A Delsarte–Yudin test of an eigenspace embedding of the block graph of a Steiner system S(2, 3, 25) with all antipodes as a ground state of 1/r⁴ on S²³

N = 200 classical particles lie on the unit sphere in ℝ²⁴, and r is the chord between two. The energy E sums 1/r⁴ over all 19900 pairs, and E₀ is its minimum. The candidate is the vertices of the block graph of a Steiner system S(2, 3, 25), which is distance-regular with intersection array {33, 18; 1, 9}, projected on the eigenspace 8 of its adjacency matrix and normalized, together with their negatives.

Bounds are rounded outwards (lower ones down, upper ones up). Unlike other decimals, differences from a bound (also as percentages) use its printed value, and shares of the slack are rounded so that they add up.

A vertex has 33, 66 others at graph distances 1, 2. The eigenvalue equation for the inner products t_i at distance i reads 33t₁ = 8, 1 + 14t₁ + 18t₂ = 8t₁, so they are 8/33, −3/22. Their squares sum to 25/6 over all vertices, which confirms the dimension 100/(25/6) = 24. The negatives repeat each count with the opposite sign.

With t = x·y = 1 − r²/2, a pair has f(t) = 1/(2 − 2t)². The zonal polynomials of S²³ are P₁ = t, P₂ = (24t² − 1)/23, P₃ = (26t³ − 3t)/23, P₄ = (728t⁴ − 156t² + 3)/575, … Decimals are calculated from unrounded values, and then rounded.
t | partners n | f | P₂ | P₃ | P₄
−1 | 1 | 1/16 | 1 | −1 | 1
−8/33 | 33 | 1089/6724 | 149/8349 | 12824/826551 | −0.0063542
−3/22 | 66 | 121/625 | −67/2783 | 1827/122452 | 411/673486
3/22 | 66 | 121/361 | −67/2783 | −1827/122452 | 411/673486
8/33 | 33 | 1089/2500 | 149/8349 | −12824/826551 | −0.0063542
So E/N = ½ Σ n f = 27.3407. The candidate's structure factors S_k = 1 + Σ n P_k are S₁ = 0, S₂ = 0, S₃ = 0, S₄ = 1.6612, so it's a 3-design. Any configuration's S_k are sums of squares, and for h = Σ c_k P_k,
2E/N = 200c₀ − h(1) + Σ n (f − h) + Σ_(k≥1) c_k S_k.
A bound needs h ≤ f and c₁, c₂, … ≥ 0.

In an ideal 3-design, the 199 partners would have Σt = −1, Σt² = 22/3, Σt³ = −1. Gauss quadrature puts them at the roots of 525t² + 69t − 19, that is at −0.267, 0.1356, with weights 69.5, 129.5. Let h touch f nearby. The divided differences of f at −1/4, −1/4, 1/7, 1/7 are
order 0: 4/25, 4/25, 49/144, 49/144
order 1: 32/125, 413/900, 343/432
order 2: 581/1125, 2303/2700
order 3: 2891/3375
Newton's products expand as
t + 1/4 = 1/4 + P₁
(t + 1/4)² = 5/48 + (1/2) P₁ + (23/24) P₂
(t + 1/4)²(t − 1/7) = 1/168 + (155/1456) P₁ + (115/336) P₂ + (23/26) P₃
So h = 45829/162000 + (424999/702000) P₁ + (127673/162000) P₂ + (66493/87750) P₃. The slack f − h = (49/3375)(t + 1/4)²(t − 1/7)²(74 − 59t)/(1 − t)² is nonnegative on [−1, 1). Hence E₀/N ≥ (200c₀ − h(1))/2 = (200 × 45829/162000 − 2921/1200)/2, and
27.072 ≤ E₀/N ≤ 27.341.

These bounds differ by 0.269, which is 18% of the 1.46 saved over random positions. Of the slack, 66.1% comes from t = −1, 0.1% from t = −8/33, 11.4% from t = −3/22, 0.1% from t = 3/22 and 22.3% from t = 8/33.

Lower degrees give 24.6 (degree 1, contacts at −0.005) and 25.8 (degree 2, contacts at −1, 0.032).